Band bottom of a body-centred tetragonal array of quantum dots with space group I4₁md

A particle in the infinite continuum has H = −∇²/(4π²) + V. The cell is spanned by perpendicular vectors of lengths 1, 1 and 0.8, with the extra translation (1/2, 1/2, 1/2). With centres in fractional coordinates, V = −15 in cubes of side 0.26 (parallel to the axes) centred at (0, 0.2, 0.4), (0, 0.8, 0.4), (0.2, 1/2, 0.65) and (0.3, 0, 0.15); and V = 0 elsewhere. Bound its least energy E₀.

Bounds are rounded outwards (lower ones down, upper ones up), and each term in a sum's upper bound is rounded up. Percentage widths come from the printed numbers.

The cubes fill f = 8×0.26³/0.8 ≈ 0.17576 of the cell. So ⟨V⟩ ≈ −2.6364, its variance is σ² ≈ 32.595, and −15 ≤ E₀ ≤ −2.63. Wave vectors are listed in the reciprocal basis, so exp(2πi G·r) is periodic for integers G = (h, j, l) with h + j + l even, and |G|² = h² + j² + 1.5625l². The ground state is periodic, and every wave but the constant has kinetic energy t = |G|² ≥ 2. Temple's bound fails, since 2 − 15 doesn't exceed ⟨V⟩. Capping all those t at 2 lowers H to 2 + V minus 2 times the projector on the constant. So E is a lower bound if 2 + V − E is positive, with harmonic mean at least 2. At E = −13.4 that mean is 1/(0.17576/0.4 + 0.82424/15.4) ≈ 2.029.

The Fourier coefficients are V(G) = V f F S, where F is the product of sin x/x at x = π × side × each Cartesian component of G, and S is the mean of exp(−2πi G·r) over the centres. Let w sum |V(G)|² over a set of equivalent G, so that by Parseval the w total σ². Among the first shells, it vanishes for (1, 1, 0) and (0, 0, 2). Off the constant, H ≥ t − 15, so by the Schur complement any E below −13 with Σ w/(t − 15 − E) ≤ ⟨V⟩ − E is a lower bound. Try E = −13.55, with F and w calculated from unrounded values:

G | count | t | F | S | w | w/(t − 1.45) ≤
(1, 0, 1) | 8 | 2.5625 | 0.745 | −0.495 − 0.169i | 8.459 | 7.604
(2, 0, 0) | 4 | 4 | 0.611 | 0.095 | 0.0946 | 0.038
(2, 1, 1) | 16 | 6.5625 | 0.455 | −0.363 + 0.236i | 4.323 | 0.846
(2, 2, 0) | 4 | 8 | 0.373 | −0.809 | 2.535 | 0.388
(1, 1, 2) | 8 | 8.25 | 0.348 | 0.095 + 0.294i | 0.641 | 0.095
(3, 1, 0) | 8 | 10 | 0.232 | 0.559 | 0.936 | 0.110

The remaining 15.61, or 48% of σ², has t ≥ 10.25 and adds at most 1.774. The total, 10.855, is under ⟨V⟩ − E ≥ 10.913, so E₀ ≥ −13.55, which is worse than −13.4.

Now keep all waves below t = Λ, and write [g] for a function's matrix in them. Schur's bound subtracts ([V²] − [V]²)/(Λ − 15 − E) from [V]. Capping the kinetic energy at Λ replaces [V] by [1/(Λ + V − E)]⁻¹ − Λ + E, since a positive g is at least [1/g]⁻¹. Either way, E is a lower bound if t plus that matrix has no eigenvalue below E.

waves | Λ | Ritz (upper) | Schur | capped | width/(⟨V⟩ − E₀) | time
1 | 2 | −2.63 | −15.53 | −13.40 | 170% | 3 ms
17 | 6.25 | −4.91 | −14.41 | −11.15 | 99% | 5 ms
47 | 10 | −7.20 | −12.90 | −10.09 | 46% | 9 ms
167 | 22.25 | −8.78 | −9.69 | −9.37 | 9.3% | 75 ms
369 | 38.6 | −8.89 | −9.25 | −9.17 | 4.4% | 0.5 s
995 | 72 | −8.970 | −9.081 | −9.069 | 1.6% | 10 s

So −9.069 ≤ E₀ ≤ −8.970. The table's percentages take ⟨V⟩ − E₀ as 6.3336. From 167 waves on, the width falls about as Λ^−1.5. The Ritz state has kinetic energy 3.9, and 86% of its weight in the cubes, which fill 18%.

Second-order perturbation theory has Σw/t ≈ 3.301 + 0.024 + 0.659 + 0.317 + 0.078 + 0.094, plus at most 1.523. Its energy, in [−8.64, −7.10], is provably too high.

At other strengths:

V scaled by | ⟨V⟩ | capped, one wave | E₀ from 369 waves
−1 | 2.64 | 0.31 | [0.795, 0.831]
0.25 | −0.66 | −2.32 | [−1.097, −1.076]
1 | −2.64 | −13.40 | [−9.17, −8.89]
4 | −10.55 | −58.37 | [−52.4, −51.2]